Lehmann's bounds on three ¹A₁ levels of B₃¹³⁺ (isosceles triangle with apex angle 90°, R = 0.6 bohr)

Two electrons move in the continuum around fixed nuclei: B(1) and B(3) are each a distance R from B(2), at an angle of 90°, where R = 0.6. In atomic units Ĥ = h₁ + h₂ + 1/r₁₂, with h = −∇²/2 − 5/r_B(1) − 5/r_B(2) − 5/r_B(3). Energies omit the nuclear repulsion, 2·25/0.6 + 25/0.8485 ≈ 112.80. The point group is C2v, with B(1) at (0, 0.42, −0.14), B(2) at (0, 0, 0.28) and B(3) at (0, −0.42, −0.14). In the sector ¹A₁ (totally symmetric), the levels are E₀ ≤ E₁ ≤ …, with each multiplet counted once. Enclose the lowest few together.

Energy bounds are rounded outwards (lower ones and ρ down, upper ones up), and certified gaps are rounded up. Heights above E₀ and their percentages come from the printed bounds.

The states of h below −5.7 are counted by the eigenvalues above 1 of its Birman–Schwinger kernel. Expanding that in 1950 Sturmians, with a bound on the rest, shows that eigenvalue number 29 is at most 0.968, so there are only 28: 12×a₁ + 7×b₂ + 6×b₁ + 3×a₂. Gaussian orbitals |i⟩ approximate those, and 2×b₁ + 5×a₁ + 3×b₂ + a₂ more allow for correlation. Bounds on their residuals prove h ≥ Σ eᵢ|i⟩⟨i| − 5.7(1 − P), where P projects on all 39. These are the main ones used below, with their radius about the centre of charge, their mean inverse distance from each kind of centre (which shows where they sit) and their e:

orbital | √⟨r²⟩ | ⟨1/r_B(1)⟩ | ⟨1/r_B(2)⟩ | e
1a₁ | 0.405 | 2.33 | 3.85 | −31.155
1b₂ | 0.526 | 3.34 | 1.74 | −25.662
2a₁ | 0.508 | 2.55 | 3.50 | −23.615
3a₁ | 0.71 | 1.79 | 1.66 | −14.669
4a₁ | 0.88 | 1.40 | 1.35 | −12.877
5a₁ | 0.87 | 1.32 | 1.64 | −11.074

Without repulsion a configuration has its bare energy, the sum of its e. A state with an electron outside P is only known to lie above −31.155 − 5.7 = −36.855, a ceiling on every bound from these orbitals. Bazley's projection restores part of the repulsion: by Cauchy–Schwarz, 1/r₁₂ is at least the operator that is (Q r₁₂ Q)⁻¹ on a set Q of configurations and 0 elsewhere, so that replacement lowers every level.

Alone in Q, a configuration is lifted by 1/⟨r₁₂⟩, which is less than its true ⟨1/r₁₂⟩, while the others stay at their bare energies. The lowest few are:

sector | configuration | bare | ⟨r₁₂⟩ | bare + 1/⟨r₁₂⟩ | ⟨1/r₁₂⟩
¹A₁ | (1a₁)² | −31.155 − 31.155 = −62.310 | 0.5101 | −60.35 | 2.60
¹A₁ | 1a₁ 2a₁ | −31.155 − 23.615 = −54.770 | 0.5030 | −52.78 | 2.90
¹A₁ | (1b₂)² | −25.662 − 25.662 = −51.324 | 0.6478 | −49.78 | 2.35
¹A₁ | (2a₁)² | −23.615 − 23.615 = −47.230 | 0.6522 | −45.70 | 2.19
¹A₁ | 1a₁ 3a₁ | −31.155 − 14.669 = −45.824 | 0.7335 | −44.46 | 1.85
¹A₁ | 1a₁ 4a₁ | −31.155 − 12.877 = −44.032 | 0.9100 | −42.93 | 1.42
¹A₁ | 1a₁ 5a₁ | −31.155 − 11.074 = −42.229 | 0.8953 | −41.11 | 1.48

That projection supplies a ρ ≤ Eₙ. Take the lowest n Ritz functions ψ of K correlated Gaussians, with upper bounds λ and residuals r = (Ĥ − λ)ψ. If their matrix of (Ĥ − x)(Ĥ − ρ) has k negative eigenvalues, then at least k levels lie between x and ρ, so Eₙ₋ₖ > x. That is Lehmann's bound. Even with half its kinetic energy, h is certified to stay above −45. So with T the electrons' kinetic energy and any s > 0, Ĥ + c ≥ (T + s)/2 for c = 90 + s/2. Dividing the product by Ĥ + c gives a weighted bound, in which (ρ + c)μ takes the place of ‖r‖² when x is near λ, for a certified μ ≥ 2⟨r|(T + s)⁻¹|r⟩. For comparison, "one by one" estimates the gap from applying that to single functions from the top down, each taking as its ρ the better of the result for the level above and Bazley's bound on it.

¹A₁ has 17·18/2 (a₁⊗a₁) + 10·11/2 (b₂⊗b₂) + 8·9/2 (b₁⊗b₁) + 4·5/2 (a₂⊗a₂) = 254 configurations. With Q made from the lowest orbitals:

orbitals | size of Q | E₀ ≥ | E₁ ≥ | E₂ ≥ | E₃ ≥
1 | 1 | −60.350 | −54.770 | −51.324 | −47.230
2 | 2 | −60.287 | −54.770 | −49.711 | −47.230
3 | 4 | −60.185 | −52.619 | −49.504 | −45.824
4 | 5 | −60.175 | −52.619 | −49.503 | −45.824
6 | 10 | −60.144 | −52.600 | −49.429 | −45.504
9 | 20 | −60.114 | −52.559 | −49.403 | −45.466
13 | 34 | −60.096 | −52.517 | −49.371 | −45.435
28 | 133 | −60.074 | −52.481 | −49.331 | −45.396
33 | 184 | −60.028 | −52.449 | −49.275 | −45.335
39 | 254 | −59.961 | −52.298 | −49.165 | −45.216

Take n = 3, ρ = −45.22, s = 20 and c = 100. In brackets is each Ritz value's gap to its weighted lower bound, with both rounded outwards:

K | λ₀ | λ₁ | λ₂ | seconds
12 | −59.577 (1.735) | −51.773 (4.018) | −48.628 (6.802) | 0.9
24 | −59.746 (0.512) | −51.980 (1.220) | −48.849 (2.159) | 1.9
48 | −59.793 (0.110) | −52.040 (0.266) | −48.907 (0.466) | 4.8
96 | −59.804 (0.015) | −52.053 (0.039) | −48.919 (0.071) | 14
192 | −59.8054 (0.0019) | −52.0553 (0.0057) | −48.921 (0.011) | 47
384 | −59.80563 (0.00024) | −52.05554 (0.00068) | −48.9217 (0.0014) | 190

At K = 384, the certified gaps compare with the estimates from the matrix's diagonal alone:

level | ‖r‖²/(ρ − λ) | unweighted gap | μ(ρ + c)/(ρ − λ) | weighted gap | one by one
E₀ | 6.12/14.58563 ≈ 0.42 | 0.43 | 6.01×10⁻⁵·54.78/14.58563 ≈ 0.00023 | 0.00024 | 0.00037
E₁ | 6.41/6.83554 ≈ 0.94 | 0.94 | 8.33×10⁻⁵·54.78/6.83554 ≈ 0.00067 | 0.00068 | 0.0014
E₂ | 7.61/3.7017 ≈ 2.1 | 2.1 | 8.40×10⁻⁵·54.78/3.7017 ≈ 0.0012 | 0.0014 | 0.0012

level | leading configurations (uncertified) | best enclosure | height above E₀
E₀ | (1a₁)² 99% | [−59.80587, −59.80563] | —
E₁ | 1a₁ 2a₁ 94% | [−52.05622, −52.05554] | [7.74941, 7.75033] (±0.0059%)
E₂ | (1b₂)² 92% | [−48.9231, −48.9217] | [10.88253, 10.88417] (±0.0075%)